Raising a lower bound with cutting planes, one fixed square at a time: two empty orbitals and two lone pairs of NSe⁺ at 3.40 Å

NSe⁺, with its nuclei 3.40 Å apart along z. We keep 4 electrons in 4 localized RHF/def2-TZVP orbitals, and freeze the other 36. Filled in the mean field: 1 = s(N), 2 = py(Se). Empty: 3 = px(N), 4 = py(N).

Let a_p and b_p remove an up and a down electron from orbital p, and E_pq = a_p†a_q + b_p†b_q. Then H = Σ h_pq E_pq + ½ Σ (pq|rs) (E_pq E_rs − δ_qr E_ps) is defined by these rounded integrals, with h_pq = h_qp and (pq|rs) = (qp|rs) = (rs|pq). Any others are set to zero. That can drop small repulsion integrals. With that and the rounding, this H is only a model of the active space. Energies are in millihartree.
h11 = −2478, h22 = −1316, h33 = −1947, h44 = −1915, h24 = −171
(11|11) = 718, (11|22) = 187, (11|33) = 659, (11|44) = 659, (22|22) = 391, (22|33) = 196, (22|44) = 204, (33|33) = 654, (33|44) = 589, (44|44) = 654
(12|12) = 9, (13|13) = 132, (14|14) = 132, (23|23) = 4, (24|24) = 52, (34|34) = 32
(11|24) = 131, (22|24) = −57, (33|24) = 109, (44|24) = 125
(12|14) = 34, (23|34) = 8

E₀ is the lowest energy of this finite-basis H for 4 electrons with total spin 0. ⟨H⟩ is linear in the moments γ_pq = ⟨E_pq⟩ and Γ(pq|rs) = ⟨E_pq E_rs⟩ − δ_qr γ_ps, the spin-free one- and two-electron reduced density matrices (RDMs). As H is real, we can take the state to be real, with γ_pq = γ_qp and Γ(pq|rs) = Γ(rs|pq) = Γ(qp|sr). Minimizing ⟨H⟩ over all values of the moments that meet a chosen set of necessary conditions is a semidefinite program, and gives a lower bound (the variational 2-RDM method, or bootstrap).

Our operators are the excitations E_pq, the triplet excitations M_pq = √6 b_p†a_q, the singlet pairs S_pq = b_q a_p + b_p a_q, the triplet pairs T_pq = √6 a_q a_p, the hole pairs S† and T†, and c_p = √2 a_p and c†. The square roots only clear fractions. Averaging a state over all directions of its spin leaves γ and Γ unchanged, so we always do so, for trial states too. Then γ and Γ determine the averages of our operators' products, through ⟨a_p†a_q⟩ = γ_pq/2, ⟨a_p†b_r†b_s a_q⟩ = [2Γ(pq|rs) + Γ(ps|rq)]/6 and ⟨a_p†a_r†a_s a_q⟩ = [Γ(pq|rs) − Γ(ps|rq)]/6, and the same with a and b exchanged.

The N-representability conditions that we impose are:
- Sum rules, two for the number of electrons and one for the total spin: Σ γ_pp = 4, Σ_r Γ(pq|rr) = 3γ_pq and Σ_r Γ(pr|rq) = 0.
- The square O†O has ⟨O†O⟩ ≥ 0 for every real combination O of the operators in a chosen basis, so that their moment matrix ⟨A†B⟩ is positive semidefinite. It has a block for each type of operator, and the constant 1 counts as type E. Complete blocks give the P (S, T), Q (S†, T†) and G (E, M) conditions.

For a cubic operator O, the three-body terms cancel in the anticommutator {O†, O} = O†O + OO†, which we take as its square. So ⟨{O†, O}⟩ ≥ 0 is one more condition on the same moments (Erdahl). Cubic operators in the basis get blocks of their own, with entries ⟨{A†, B}⟩. The blocks Ec and Ma hold the products E_pq c_r (spin 1/2) and M_pq a_r (spin 3/2), and if complete they give the T2 condition. Sc and Ta hold S_pq c_r (spin 1/2) and T_pq a_r (spin 3/2), and give T1. Not all are independent, as S_pq c_r + S_qr c_p + S_rp c_q = 0.

This H is small enough to diagonalize, so we do that first. To make a trial state, we take the main kets of the exact lowest state, and optimize and round their amplitudes. This trial state, which we don't normalize, gives an upper bound. In its kets, pq creates the singlet pair a_p†b_q† + a_q†b_p†, and pp creates a_p†b_p†.
ψ = 200|11 23⟩ − 51|11 34⟩ − 26|23 44⟩ + 7|22 34⟩
Its energy is U ≈ −5812.572. The orbitals hold 1.97, 0.94, 1.00 and 0.09 electrons. By the gap we mean U minus the lower bound, and by a gain or loss a rise or fall of the lower bound. We also use E₀ to judge our progress and decide when to stop.

We start with every linear and quadratic operator in the basis. The bound is then −5814.506.

Instead of enlarging the basis, we now add cutting planes: single conditions ⟨{O†, O}⟩ ≥ 0, in which O has up to 4 terms with fixed coefficients. The most violated cut on a few operators is the lowest eigenvector of their moment matrix at the minimizer. We also try 1 − θ times that matrix plus θ times the trial state's, which favours an O that nearly annihilates ψ. The eigenvectors are scaled and rounded to integers.

If the square averages to −v at the minimizer and to s in ψ, then moving the minimizer a fraction v/(v + s) of the way to ψ satisfies the cut. So its gain has the ceiling gap × v/(v + s). At each step we search the cubic operators for small sets that give a violated cut, and shortlist up to ten by cheap estimates that use ψ. We make their cuts for θ = 0, 0.5, 0.8 and 0.95, and discard any that the minimizer satisfies. We try the rest by solving again, and keep the best. Those that we show or work through are picked afterwards: the winner, and a random sample that favours cuts from the same set. Choices are made before rounding, and ties or very near ties are broken arbitrarily. Gains, losses and computed bounds follow from the rounded gaps, so a very small gain or loss shows as zero. Moments, matrix entries, weights and other diagnostics are each rounded from unrounded values, so they can disagree in the last digits, or show as zero when small. Numbers are computed in floating point unless they are called proved. Proved bounds are rounded outwards, and the windows between them come from the printed numbers. By the minimizer we mean the optimal moments, taken near their analytic centre if they aren't unique.

The dual solution is a certificate: it writes ⟨H⟩ as the bound plus nonnegative terms, such as weighted squares. A term's slack is its value in ψ, so the slacks add up to the gap and show where the bound, or ψ, falls short. In a tight certificate, an operator's square can therefore have a large weight only if the operator nearly annihilates ψ. A certificate's split into squares isn't unique, so squares that we quote in different places can come from different splits.

Step 1. The gap is 1.934. We try 12 cuts, and show 4.
Terms with most slack, taking at most one from each block: the square of E13 + … with weight 46 has 0.77; the square of S13† with weight 45 has 0.75.
The minimizer has Γ(11|33) = 1.92 (1.97 in ψ). For A = S13c4 and B = S13c2,
⟨{A†, A}⟩ = 4 − 2γ11 − 2γ33 − 2γ44 + 2Γ(11|33) + Γ(11|44) + 2Γ(13|31) + Γ(33|44) = 0.000
⟨{A†, B}⟩ = −2γ24 + Γ(11|24) + Γ(24|33) = −0.24, ⟨{B†, B}⟩ = 4 − 2γ11 − 2γ22 − 2γ33 + Γ(11|22) + 2Γ(11|33) + 2Γ(13|31) + Γ(22|33) = 0.86
In ψ, these entries are 0.0612; −0.2396, 0.94.
θ | O | ⟨{O†, O}⟩ | in ψ | ceiling | gain
0 | 4A + B | −1.1 | <0.01 | 1.93 | 1.872
0 | 2 E13c1 + E11c3 | −0.17 | 0 | 1.93 | 1.812
0.95 | 4 M32a3 + M33a4 | −1.0 | <0.01 | 1.93 | 0.218
0 | 4 S22c3 + S23c4 | −1.3 | 0.06 | 1.85 | 0.198
We keep the square of 4 S13c4 + S13c2. To see why S13c4 and S13c2 go together, note that S13c4|11 34⟩ = S13c2|11 23⟩. These kets have amplitudes −51 and 200 in ψ, so they cancel in S13c4 + 0.26 S13c2. Its square averages to 0.00002 in ψ, against 0.061 for S13c4 alone.

Step 2. The gap is 0.062. We try 6 cuts.
Slack in each block or other part of the certificate, leaving out any that rounds to zero: E 0.056, S 0.001, S† 0.004, cuts 0.001.
Terms with most slack: the square of E22 − 0.58 E24 − 0.29 E42 − 1.06 + … with weight 27 has 0.056.
The minimizer has γ24 = −0.228 (−0.231 in ψ; coefficient −342 in ⟨H⟩, counting every term with this moment) and Γ(33|44) = 0.086 (0.092 in ψ). For A = S33c2 and B = S33c4,
⟨{A†, A}⟩ = 8 − 4γ22 − 8γ33 + 4Γ(22|33) + 4Γ(33|33) = −0.007
⟨{A†, B}⟩ = −4γ24 + 4Γ(24|33) = −0.016, ⟨{B†, B}⟩ = 8 − 8γ33 − 4γ44 + 4Γ(33|33) + 4Γ(33|44) = −0.007
In ψ, these entries are 0; 0, 0.
θ | O | ⟨{O†, O}⟩ | in ψ | ceiling | gain
0 | A + B | −0.046 | 0 | 0.062 | 0.042
0.95 | M22a3 − M23a4 | −0.025 | 0 | 0.062 | 0.028
0 | M22a3 − M23a4 + M43a4 | −0.058 | 0 | 0.062 | 0.056
0.95 | M23a4 − M43a4 | −0.025 | 0 | 0.062 | 0.028
0.5 | M31a2 − M31a4 | −0.034 | 0 | 0.062 | 0.042
0.95 | S22c1 − S24c1 | −0.033 | 0 | 0.062 | 0.029
We keep the square of M22a3 − M23a4 + M43a4.

Step 3. The gap is 0.006. We try 13 cuts, and show 4.
Slack by part: E 0.001, M 0.001, S 0.001, S† 0.002, cuts 0.001.
The minimizer has γ24 = −0.2292 (−0.2312 in ψ; coefficient −342 in ⟨H⟩). For A = S33c2 and B = S33c4,
⟨{A†, A}⟩ = 8 − 4γ22 − 8γ33 + 4Γ(22|33) + 4Γ(33|33) = −0.00123
⟨{A†, B}⟩ = −4γ24 + 4Γ(24|33) = −0.0017, ⟨{B†, B}⟩ = 8 − 8γ33 − 4γ44 + 4Γ(33|33) + 4Γ(33|44) = 0.0076
In ψ, these entries are 0; 0, 0.
θ | O | ⟨{O†, O}⟩ | in ψ | ceiling | gain
0 | 4A + B | −0.026 | 0 | 0.006 | 0.001
0 | 4 E24c1 + E33c1 − E44c1 | −0.026 | 0.0009 | 0.006 | 0.001
0.8 | 31 M21a3 − 8 M41a3 | −3.9 | 0.03 | 0.006 | 0.001
0.5 | 4 S22c4 + S44c2 | −0.087 | 0.0018 | 0.006 | 0.001
We keep the square of 4 E24c1 + E33c1 − E44c1. Note that E24c1|11 34⟩ = E33c1|11 23⟩. These kets have amplitudes −51 and 200 in ψ, so they cancel in E24c1 + 0.26 E33c1. Its square averages to 0.017 in ψ, against 0.12 for E24c1 alone.

Step 4. The gap is 0.005. We try 7 cuts, and show 6.
Terms with most slack: the square of S22† − 0.95 S11† − 0.57 S24† − 0.18 S33† + … with weight 80 has 0.001; the square of S13c4 + 0.25 S13c2 with weight 44 has 0.001; the square of S44 + 0.38 S24 + 0.19 S22 + 0.14 S11 + … with weight 16 has 0.001.
The minimizer has γ24 = −0.2298 (−0.2312 in ψ; coefficient −342 in ⟨H⟩) and Γ(23|43) = −0.0007 (0.0000 in ψ; coefficient 16 in ⟨H⟩). For A = M22a3, B = M32a4 and C = M42a3,
⟨{A†, A}⟩ = 3γ22 − 3Γ(22|22) − Γ(22|33) − 2Γ(23|32) = 0.0002
⟨{A†, B}⟩ = −3Γ(23|43) = 0.0022, ⟨{B†, B}⟩ = 3γ33 − 2Γ(22|33) + Γ(22|44) − Γ(23|32) − Γ(24|42) − 2Γ(33|44) − Γ(34|43) = 0.0003
⟨{A†, C}⟩ = 3γ24 − 3Γ(22|24) − Γ(23|34) − 2Γ(24|33) = 0.0002, ⟨{B†, C}⟩ = −3Γ(34|34) = −0.0011, ⟨{C†, C}⟩ = 3γ44 + Γ(22|33) − 2Γ(22|44) − Γ(23|32) − Γ(24|42) − 2Γ(33|44) − Γ(34|43) = −0.0002
In ψ, these entries are 0; 0, 0; 0, 0, 0.
θ | O | ⟨{O†, O}⟩ | in ψ | ceiling | gain
0 | A − B − C | −0.0067 | 0 | 0.005 | 0.000
0 | M32a4 + M42a3 | −0.0021 | 0 | 0.005 | 0.000
0 | M32a4 + M42a3 − M43a4 | −0.0066 | 0 | 0.005 | 0.000
0.8 | S24c1 + S33c1 | −0.0052 | 0 | 0.005 | 0.000
0.95 | S24c1 + S33c1 − S44c1 | −0.0089 | 0 | 0.005 | 0.000
0.8 | S33c1 − S44c1 | −0.0028 | 0 | 0.005 | 0.000
We keep the square of M32a4 + M42a3.

Step 5. The gap is 0.005. We try 8 cuts, and show 6.
The minimizer has Γ(34|43) = 0.0448 (0.0456 in ψ; coefficient 32 in ⟨H⟩) and Γ(44|44) = 0.0316 (0.0312 in ψ). For A = M42a4, B = M32a3 and C = M33a4,
⟨{A†, A}⟩ = 3γ44 − Γ(22|44) − 2Γ(24|42) − 3Γ(44|44) = 0.18184
⟨{A†, B}⟩ = −Γ(33|44) − 2Γ(34|43) = −0.181844, ⟨{B†, B}⟩ = 3γ33 − Γ(22|33) − 2Γ(23|32) − 3Γ(33|33) = 0.18186
⟨{A†, C}⟩ = −2Γ(23|34) − Γ(24|33) = 0.71603, ⟨{B†, C}⟩ = 2Γ(23|34) + Γ(24|33) = −0.71603, ⟨{C†, C}⟩ = 3γ33 − 3Γ(33|33) − Γ(33|44) − 2Γ(34|43) = 2.8178
In ψ, these entries are 0.183493; −0.1834926, 0.183493; 0.7188755, −0.718876, 2.816507.
θ | O | ⟨{O†, O}⟩ | in ψ | ceiling | gain
0 | 33A − 30B − 16C | −0.41 | 0.055 | 0.004 | 0.000
0.5 | 31A − 28B − 15C | −0.36 | 0.042 | 0.004 | 0.000
0.8 | 25A − 22B − 12C | −0.22 | 0.021 | 0.005 | 0.000
0.5 | 4 M32a3 + M33a4 | −0.00072 | 0.0014 | 0.002 | 0.000
0 | 4 S22c4 + S44c2 | −0.0022 | 0.0018 | 0.003 | 0.000
0.95 | 4 S34c1 + S23c1 | −0.0012 | 0.0018 | 0.002 | 0.000
We keep the square of 33 M42a4 − 30 M32a3 − 16 M33a4. Note that (M42a4)†|11 34⟩ = −(M33a4)†|11 23⟩. These kets have amplitudes −51 and 200 in ψ, so they cancel in the adjoint of M42a4 − 0.26 M33a4. Its square averages to 0.0001 in ψ, against 0.18 for M42a4 alone.

Step 6. The gap is 0.005. We try 10 cuts, and show 6.
The minimizer has γ24 = −0.2298 (−0.2312 in ψ; coefficient −342 in ⟨H⟩). For A = M21a3 and B = M41a3,
⟨{A†, A}⟩ = 3γ22 − 2Γ(11|22) + Γ(11|33) − Γ(12|21) − Γ(13|31) − 2Γ(22|33) − Γ(23|32) = 0.181104
⟨{A†, B}⟩ = 3γ24 − 2Γ(11|24) − Γ(12|41) − Γ(23|34) − 2Γ(24|33) = 0.715748, ⟨{B†, B}⟩ = 3γ44 + Γ(11|33) − 2Γ(11|44) − Γ(13|31) − Γ(14|41) − 2Γ(33|44) − Γ(34|43) = 2.81734
In ψ, these entries are 0.183493; 0.718876, 2.8165.
θ | O | ⟨{O†, O}⟩ | in ψ | ceiling | gain
0 | 35A − 9B | −0.86 | 0.024 | 0.005 | 0.000
0.8 | 39A − 10B | −1.1 | 0.02 | 0.005 | 0.000
0.95 | 4A − B | −0.011 | 0.0014 | 0.004 | 0.000
0 | 2 M32a4 + M22a3 | −0.0047 | 0 | 0.005 | 0.000
0.5 | 35 S22c4 + 9 S44c2 | −1.2 | 0.03 | 0.005 | 0.000
0.95 | 2 S33c1 − S24c1 | −0.0062 | 0 | 0.005 | 0.000
We keep the square of 35 M21a3 − 9 M41a3. Note that M21a3|11 34⟩ = −M41a3|11 23⟩. These kets have amplitudes −51 and 200 in ψ, so they cancel in M21a3 − 0.26 M41a3. Its square averages to 0.0001 in ψ, against 0.18 for M21a3 alone.

With 6 cuts, the bound is −5812.577 and the gap is 0.005. We stop here, because our limited search finds no candidate that gains much, though a wider one might. These are the cuts' weights in the final certificate, and what each is now worth:
step | gain when added | weight now | loss if removed now
1 | 1.872 | 2.9 | 1.787
2 | 0.056 | 1.6 | 0.042
3 | 0.001 | 0 | 0.000
4 | 0.000 | 0.28 | 0.000
5 | 0.000 | 0.001 | 0.000
6 | 0.000 | 0 | 0.000
Putting the cuts' terms into the basis instead (15 more operators), so that the solver can choose the coefficients, leaves a gap of 0.004.

Completing every cubic block would leave a gap of 0.003.

The sum-of-squares certificate for the conditions that we chose, rounded to rational numbers and verified in exact arithmetic, proves E₀ ≥ −5812.578.

With the trial state, we have proved −5812.578 ≤ E₀ ≤ −5812.572, a window of 0.006. Our earlier diagonalization gave E₀ ≈ −5812.575, so the lower bound is off by 0.003 and the upper by 0.003.